Positive operators on three qubits: is AB + BA ≥ 0?

X, Y, Z are Pauli matrices, and a string is a product of them. Show that A and B are nonnegative, and decide whether AB + BA ≥ 0, as it would be for numbers.
  (a) A = 8 − 4X₁Z₂ − Y₁Y₂ − 3Z₂X₃; B = 2 + Z₁X₂ + X₂Z₃
  (b) A = 5 + 2X₁Z₂ − Y₁Y₂ + 2Z₂X₃; B = 5 − 4Z₁X₂ + X₂Z₃
  (c) A = 3 − X₁Z₂ − Y₁Y₂ − Z₂X₃; B = 3 + 2Z₁X₂ − X₂Z₃
  (d) A = 4 + 2X₁Z₂ + Y₁Y₂ + Z₂X₃; B = 2 + Z₁X₂ − X₂Z₃

Bounds are rounded outwards (lower ones down, upper ones up).

(a) A sum Σ aP of mutually anticommuting strings squares to Σ a², so it is at least −√(Σ a²). Splitting the terms into such groups,
  −Y₁Y₂ − 3Z₂X₃ ≥ −√(1 + 9) = −√10
  −4X₁Z₂ ≥ −4
and A ≥ 4 − √10 ≥ 0.83. Likewise
  Z₁X₂ + X₂Z₃ ≥ −2 (term by term)
and B ≥ 0. If A and B commuted, that would settle it. But AB − BA = −8iX₁Y₂Z₃ + 2iY₁Z₂Z₃ − 6iZ₁Y₂X₃.

Anticommuting pairs drop out of the symmetric product: AB + BA = 32 − 12Y₁Y₂ − 18X₁Z₂ − 6Y₂Y₃ − 12Z₂X₃ + 16Z₁X₂ + 16X₂Z₃. The question is whether M = AB + BA = 32 + 2H is nonnegative, where H = −6Y₁Y₂ − 9X₁Z₂ − 3Y₂Y₃ − 6Z₂X₃ + 8Z₁X₂ + 8X₂Z₃.

Take the state (unnormalized, with Z = 1 on ↑):
  4|↑↑↑⟩ + 2|↑↑↓⟩ − 3|↑↓↑⟩ + |↑↓↓⟩ + 2|↓↑↑⟩ + 3|↓↑↓⟩ + |↓↓↓⟩ on sites 1, 2 and 3, with ⟨X₁Z₂⟩ = 13/22, ⟨Y₁Y₂⟩ = −5/22, ⟨Z₁X₂⟩ = −13/22, ⟨X₂Z₃⟩ = −17/22, ⟨Y₂Y₃⟩ = −6/11, ⟨Z₂X₃⟩ = 17/22
This gives ⟨H⟩ = −6·(−5/22) − 9·(13/22) − 3·(−6/11) − 6·(17/22) + 8·(−13/22) + 8·(−17/22) = −393/22 ≤ −17.8636. Then ⟨M⟩ = 32 + 2·(−393/22) = −41/11 ≤ −3.7272, so the inequality is false. M's least eigenvalue (uncertified) is about −3.907.

(b) Grouping the terms,
  −Y₁Y₂ + 2Z₂X₃ ≥ −√(1 + 4) = −√5
  2X₁Z₂ ≥ −2
and A ≥ 3 − √5 ≥ 0.76. Likewise
  −4Z₁X₂ + X₂Z₃ ≥ −5 (term by term)
and B ≥ 0. But AB − BA = 4iX₁Y₂Z₃ + 2iY₁Z₂Z₃ − 16iZ₁Y₂X₃.

Now AB + BA = 50 − 26Y₁Y₂ + 28X₁Z₂ + 4Y₂Y₃ + 20Z₂X₃ − 40Z₁X₂ + 10X₂Z₃. The question is whether M = AB + BA = 50 + 2H is nonnegative, where H = −13Y₁Y₂ + 14X₁Z₂ + 2Y₂Y₃ + 10Z₂X₃ − 20Z₁X₂ + 5X₂Z₃.

Take the state:
  3|↑↑↑⟩ − 7|↑↑↓⟩ − |↑↓↑⟩ − 5|↑↓↓⟩ − 6|↓↑↑⟩ + 3|↓↑↓⟩ + 3|↓↓↑⟩ on sites 1, 2 and 3, with ⟨X₁Z₂⟩ = −12/23, ⟨Y₁Y₂⟩ = −6/23, ⟨Z₁X₂⟩ = 50/69, ⟨X₂Z₃⟩ = −56/69, ⟨Y₂Y₃⟩ = 31/69, ⟨Z₂X₃⟩ = −44/69
This gives ⟨H⟩ = −13·(−6/23) + 14·(−12/23) + 2·(31/69) + 10·(−44/69) − 20·(50/69) + 5·(−56/69) = −1928/69 ≤ −27.9420. Then ⟨M⟩ = 50 + 2·(−1928/69) = −406/69 ≤ −5.8840, so the inequality is false. M's least eigenvalue is about −5.970.

(c) Grouping the terms,
  −Y₁Y₂ − Z₂X₃ ≥ −√(1 + 1) = −√2
  −X₁Z₂ ≥ −1
and A ≥ 2 − √2 ≥ 0.58. Likewise
  2Z₁X₂ − X₂Z₃ ≥ −3 (term by term)
and B ≥ 0. But AB − BA = 2iX₁Y₂Z₃ − 2iY₁Z₂Z₃ − 4iZ₁Y₂X₃.

Now AB + BA = 18 − 10Y₁Y₂ − 10X₁Z₂ + 2Y₂Y₃ − 6Z₂X₃ + 12Z₁X₂ − 6X₂Z₃. The question is whether M = AB + BA = 18 + 2H is nonnegative, where H = −5Y₁Y₂ − 5X₁Z₂ + Y₂Y₃ − 3Z₂X₃ + 6Z₁X₂ − 3X₂Z₃.

Take the state:
  2|↑↑↑⟩ + 6|↑↑↓⟩ + |↑↓↑⟩ − 4|↑↓↓⟩ + 5|↓↑↑⟩ + 2|↓↑↓⟩ + 3|↓↓↑⟩ − |↓↓↓⟩ on sites 1, 2 and 3, with ⟨X₁Z₂⟩ = 5/16, ⟨Y₁Y₂⟩ = −1/16, ⟨Z₁X₂⟩ = −35/48, ⟨X₂Z₃⟩ = 43/48, ⟨Y₂Y₃⟩ = 25/48, ⟨Z₂X₃⟩ = 29/48
This gives ⟨H⟩ = −5·(−1/16) − 5·(5/16) + 25/48 − 3·(29/48) + 6·(−35/48) − 3·(43/48) = −461/48 ≤ −9.6041. Then ⟨M⟩ = 18 + 2·(−461/48) = −29/24 ≤ −1.2083, so the inequality is false. M's least eigenvalue is about −1.241.

(d) Grouping the terms,
  Y₁Y₂ + Z₂X₃ ≥ −√(1 + 1) = −√2
  2X₁Z₂ ≥ −2
and A ≥ 2 − √2 ≥ 0.58. Likewise
  Z₁X₂ − X₂Z₃ ≥ −2 (term by term)
and B ≥ 0. But AB − BA = −4iX₁Y₂Z₃ + 2iY₁Z₂Z₃ + 2iZ₁Y₂X₃.

Now AB + BA = 16 + 8Y₁Y₂ + 10X₁Z₂ − 2Y₂Y₃ + 4Z₂X₃ + 8Z₁X₂ − 8X₂Z₃. The question is whether M = AB + BA = 16 + 2H is nonnegative, where H = 4Y₁Y₂ + 5X₁Z₂ − Y₂Y₃ + 2Z₂X₃ + 4Z₁X₂ − 4X₂Z₃.

Take the state:
  2|↑↑↑⟩ − 4|↑↑↓⟩ + 2|↑↓↓⟩ − 5|↓↑↑⟩ + 2|↓↑↓⟩ − 4|↓↓↑⟩ − |↓↓↓⟩ on sites 1, 2 and 3, with ⟨X₁Z₂⟩ = −16/35, ⟨Y₁Y₂⟩ = 8/35, ⟨Z₁X₂⟩ = −26/35, ⟨X₂Z₃⟩ = 6/7, ⟨Y₂Y₃⟩ = −17/35, ⟨Z₂X₃⟩ = −22/35
This gives ⟨H⟩ = 4·(8/35) + 5·(−16/35) + 17/35 + 2·(−22/35) + 4·(−26/35) − 4·(6/7) = −299/35 ≤ −8.5428. Then ⟨M⟩ = 16 + 2·(−299/35) = −38/35 ≤ −1.0857, so the inequality is false. M's least eigenvalue is about −1.118.